Density-matrix conditions for a seven-site cluster with 11 bonds in the attractive Hubbard model

The seven sites have one orbital each, and the 11 bonds are 1–2–…–7, 2–5, 2–7, 3–6, 4–6 and 4–7. The Hamiltonian is H = −t Σ hᵢⱼ + Σ εᵢnᵢ + U Σ nᵢ↑nᵢ↓, where hᵢⱼ = Σσ (c†ᵢσ cⱼσ + h.c.) hops along a bond. Here t = 1 and U = −4, so energies are in units of t. The site energy εᵢ is 3 on site 1, and 0 elsewhere.

We bound E₀, the lowest energy of this finite lattice model with six electrons and any spin, by minimizing ⟨H⟩ under conditions that every two-electron density matrix obeys. The dual solutions are verified in interval arithmetic.

Bounds are rounded outwards (lower ones down, upper ones up). Gaps, gains and their percentages come from the printed numbers.

The one-electron levels are −3.411, −0.516, 0 (twice), 1, 2.446 and 3.481, so six free electrons leave an open shell, with two in the two orbitals at 0. The best determinant found gives E₀ ≤ −15.790 and a Lanczos vector of spin 0 over 1225 determinants gives E₀ ≤ −16.448, a correlation energy of 0.658.

Averaged over spin rotations and the 12 permutations of the sites that preserve H, the one- and two-electron density matrices have 159 distinct entries, which fix ⟨H⟩ and are tied by ⟨Σnᵢ⟩ = 6 and ⟨c†c(Σnᵢ − 6)⟩ = 0. Condition D asks for ⟨A†A⟩ ≥ 0 for every combination A of products cc, which gives blocks of 28 singlet and 21 triplet pairs. Alone, it lets all 15 electron pairs take the ground state of two electrons with the one-body terms divided by 5. That energy is at least −4.1579 for a singlet and −0.7855 for a triplet, so E₀ ≥ 15×(−4.1579) = −62.3685. This puts 2.55 electrons in one orbital.

Q does the same for c†c†, and G for c†c less a constant, with 49 charge and 49 spin operators. T1 and T2 ask for ⟨A†A + AA†⟩ ≥ 0 with A made of ccc or of c†cc, in which three-electron terms cancel; T2 has 343 spin-½ and 147 spin-3/2 operators. Symmetry splits the blocks further.

conditions | largest block | seconds | E₀ ≥ | gap/correlation energy
DQ | 17 | 0.08 | −60.049 | 6626%
DG | 27 | 0.1 | −16.616 | 26%
DQG | 27 | 0.1 | −16.574 | 19%
DQG + T1 | 50 | 0.3 | −16.558 | 17%
DQG + T2 terms within a bond | 38 | 0.2 | −16.570 | 19%
DQG + T2 terms on any two sites | 71 | 0.3 | −16.522 | 11%
DQG + T1 + T2 | 155 | 1.9 | −16.469 | 3.2%

The optima found violate the missing conditions by these lowest eigenvalues, for A with a unit vector of coefficients over distinct products of spin orbitals.

optimum | Q (singlet, triplet) | G (charge, spin) | T1 (spin ½, 3/2) | T2 (spin ½, 3/2)
D | −0.94, −0.94 | −3.6, −5.1 | −1.3, −1.3 | −5.1, −5.1
DQ | imposed | −2.0, −2.0 | −0.50, −0.50 | −2.0, −2.0
DG | −0.062, ≥ 0 | imposed | −0.062, −0.0077 | −0.090, −0.038
DQG | imposed | imposed | −0.019, −0.0073 | −0.035, −0.025
DQG + T1 | imposed | imposed | imposed | −0.022, −0.017

A most violated T2 operator at the DQG optimum has 6%, 32% and 62% of its weight on one, two and three sites. Of the 0.105 that T1 and T2 gain together, T1 alone brings 15% and T2 within bonds 4%. Taking one block out of DQG lowers its unrounded bound by 43.470 for G's spin block, 0.060 for D's singlets, 0.059 for G's charge block and 0.042 for Q's singlets, and by under 0.001 for D's triplets or Q's triplets. Some of the uncertified optimal moments compare with the symmetry-averaged trial state's as follows.

moment | DQ | DQG | all five | trial state
⟨n₁⟩ | 0.016 | 0.037 | 0.036 | 0.036
⟨n₂⟩ | 0.994 | 1.571 | 1.594 | 1.605
⟨n₃⟩ | 0.998 | 0.993 | 0.981 | 0.983
⟨n₄⟩ | 0.998 | 0.706 | 0.713 | 0.706
⟨n₁↑n₁↓⟩ | 0.033 | 0.002 | 0.001 | 0.001
⟨n₂↑n₂↓⟩ | 2.481 | 0.706 | 0.713 | 0.718
⟨n₃↑n₃↓⟩ | 2.494 | 0.425 | 0.412 | 0.412
⟨n₄↑n₄↓⟩ | 2.496 | 0.237 | 0.231 | 0.225
⟨h₁₂⟩ | 0.105 | 0.463 | 0.468 | 0.470
⟨h₂₃⟩ | 0.005 | 0.563 | 0.564 | 0.561
⟨h₃₄⟩ | 0.004 | 0.598 | 0.605 | 0.607
⟨h₄₆⟩ | −0.003 | 1.121 | 1.133 | 1.147
⟨S₁·S₂⟩ | −0.008 | −0.020 | −0.021 | −0.021
⟨S₂·S₃⟩ | 0.000 | −0.024 | −0.027 | −0.027
⟨S₃·S₄⟩ | 0.000 | −0.028 | −0.031 | −0.032
⟨S₄·S₆⟩ | 0.000 | −0.073 | −0.082 | −0.084
natural occupation 2 | 1.000 | 1.736 | 1.754 | 1.760
natural occupation 3 | 1.000 | 1.043 | 1.027 | 1.031
natural occupation 4 | 1.000 | 1.043 | 1.027 | 1.031
natural occupation 5 | 1.000 | 0.145 | 0.146 | 0.132

As U varies, the first three rungs give these lower bounds.

U | best determinant | trial spin | E₀ ≤ | DQ | DG | DQG | last gap/correlation energy
−4 | −15.790 | 0 | −16.448 | −60.049 | −16.616 | −16.574 | 19%
1 | −6.663 | 1 | −6.706 | −6.823 | −6.739 | −6.732 | 60%
2 | −5.532 | 1 | −5.711 | −6.071 | −5.834 | −5.797 | 48%
4 | −3.692 | 1 | −4.198 | −5.155 | −4.585 | −4.482 | 56%
8 | −2.375 | 0 | −2.790 | −4.434 | −3.417 | −3.351 | 135%
16 | −1.406 | 0 | −1.769 | −3.976 | −2.810 | −2.725 | 263%